Ground-state phase diagram of the hard-core lattice gas on the honeycomb lattice

The infinite honeycomb lattice consists of the integer points (x, y) with x − y not divisible by 3, with metric R² = x² + xy + y². Each site has an occupation n = 0 or 1, and H = Σ V nᵢnⱼ − Σ μ nᵢ, counting each pair once, with couplings labelled by symmetry class. No two particles may form a pair of class 1, 2, 3 or 4.

class | R² | example | pairs per site
1 | 1 | (1,0) to (0,1) | 3/2
2 | 3 | (2,0) to (0,1) | 3
3 | 4 | (−1,0) to (1,0) | 3/2
4 | 7 | (−2,0) to (0,1) | 3
6 | 12 | (−2,0) to (0,2) | 3
7 | 13 | (4,0) to (0,1) | 3

Bound the ground-state energy per site, E₀, for all real V₆, V₇ and μ.

With spatial averages θ = ⟨n⟩ and P = ⟨nᵢnⱼ⟩, the energy per site is E = −μθ + 3V₆P₆ + 3V₇P₇. An inequality that holds in every state of a small cluster can be averaged over all the cluster's symmetry images. That makes it a linear constraint on these moments in any configuration, periodic or not. Below, a, b, c, … are the values on a cluster's sites, in order, and brackets give the classes of their pairs.

On the 4-site cluster a (1,−1), b (4,0), c (0,1), d (0,2) [ac, ad, cd excluded; bd in class 6; ab, bc in 7], the integer N = a−b+c+d has ⟨N⟩ = 2θ and ⟨N²⟩ = 4θ − 2P₆ − 4P₇, so N(N−1) ≥ 0 gives L₁ = θ − P₆ − 2P₇ ≥ 0.
On the 10-site cluster a (0,−1), b (1,−1), c (−1,0), d (1,0), e (2,0), f (−1,1), g (0,1), k (2,1), l (−2,2), m (0,2), add these lines, whose means follow the arrows:
  3k − (a + b + c + d + e + f + g + l + m) → −6θ
  el − 3ak → −2P₆
  −3(ck + kl) → −6P₇
  am + bl + ce − 3fk → 0, in a further class 5, with R² = 9
Over 19 allowed states the least sum is −1, so L₂ = 1 − 6θ − 2P₆ − 6P₇ ≥ 0.
On a (2,−2), b (3,−2), c (0,−1), d (1,−1), e (3,−1), f (−1,0), g (1,0), k (2,0), l (−1,1), m (0,1), o (2,1), p (0,2), r (1,2), add:
  6(b + f + r) − 3(a + c + d + e + g + k + l + m + o + p) → −12θ
  3(ap + co + el) − 7(bf + br + fr) → −12P₆
  −6(ar + bl + bp + cr + ef + fo) → −36P₇
  3(al + ao + ce + cp + ep + lo) − 6(bm + dr + fk) → 0, in class 5
Over 38 allowed states the least sum is −3, so L₃ = 1 − 4θ − 4P₆ − 12P₇ ≥ 0.
On a (2,−2), b (3,−2), c (0,−1), d (1,−1), e (3,−1), f (4,−1), g (−1,0), k (1,0), l (2,0), m (4,0), o (−1,1), p (0,1), r (2,1), s (3,1), t (0,2), u (1,2), v (−1,3), w (1,3), add:
  3(c + f) + 2(a + b) − (d + e + k + l + o + p + r + s + v + w) → 0
  ds + dv + eo + ew + ow + sv − (at + bu) − 2(am + bg) − 3(cr + fp) → −6P₆
  −2(as + bo) − 3(au + bt + cv + fw) − 4(cu + ft) → −24P₇
  kw + lv + or + ps − 2(ar + bp) → 0, in class 5
  dw + ev + os − 3cf → 0, in a further class 8, with R² = 16
Over 130 allowed states the least sum is −1, so L₄ = 1 − 6P₆ − 24P₇ ≥ 0.

These, with the obvious P₆ ≥ 0 and P₇ ≥ 0, enclose a polytope with 6 vertices. As E is linear, its least value at a vertex bounds E₀ from below.

vertex | k with Lₖ = 0 | θ | P₆ | P₇ | E
I | 1 | 0 | 0 | 0 | 0
II | 2 | 1/6 | 0 | 0 | −μ/6
III | 1, 2, 3 | 1/8 | 1/8 | 0 | (3V₆ − μ)/8
IV | 2, 3, 4 | 1/8 | 0 | 1/24 | (V₇ − μ)/8
V | 1, 4 | 1/12 | 0 | 1/24 | (3V₇ − 2μ)/24
VI | 1, 3, 4 | 1/9 | 1/18 | 1/36 | (6V₆ + 3V₇ − 4μ)/36

Periodic structures realize these:
I: the empty lattice.
II: particles only at (1,0), with periods (3,0), (0,3) (6-site √3×√3 cell).
III: particles only at (0,1), with periods (2,2), (−2,4) (8-site 2×2 cell).
IV: particles only where 7x − y ≡ 1, 5 mod 24 (16-site cell).
V: particles only where 2x + 7y ≡ 1, 14 mod 36 (24-site cell).

No structure was found for VI, so the bounds do not meet everywhere. At μ = 0, V₆ = −1, V₇ = −3, for example, VI and III give −5/12 ≤ E₀ ≤ −3/8, a gap of 11% of the range of the realized vertices' energies, −3/8 to 0. A structure found away from the vertices narrows this gap. A realized vertex is a ground state wherever no adjacent vertex (in brackets) is lower:
I: μ ≤ 0 (II), 3V₆ ≥ μ (III), 3V₇ ≥ 2μ (V).
II: μ ≥ 0 (I), 9V₆ + μ ≥ 0 (III), 3V₇ + μ ≥ 0 (IV).
III: μ ≥ 3V₆ (I), 9V₆ + μ ≤ 0 (II), V₇ ≥ 3V₆ (IV), 6V₇ + μ ≥ 15V₆ (VI).
IV: 3V₇ + μ ≤ 0 (II), 3V₆ ≥ V₇ (III), μ ≥ 0 (V), 12V₆ + μ ≥ 3V₇ (VI).
V: 2μ ≥ 3V₇ (I), μ ≤ 0 (IV), 12V₆ ≥ 3V₇ + 2μ (VI).

The last table starts from the box in which each moment has its own range, and admits the Lₖ by cluster size. It counts the region's vertices and those that a structure realizes. The searches whose results were kept took 0.3 s, with candidate clusters and inequalities already listed.

inequalities | vertices | realized | relative volume
none | 8 | 1 | 5410
up to 4 sites | 4 | 1 | 451
up to 10 sites | 4 | 3 | 1.04
up to 13 sites | 5 | 4 | 1.02
up to 18 sites | 6 | 5 | 1.00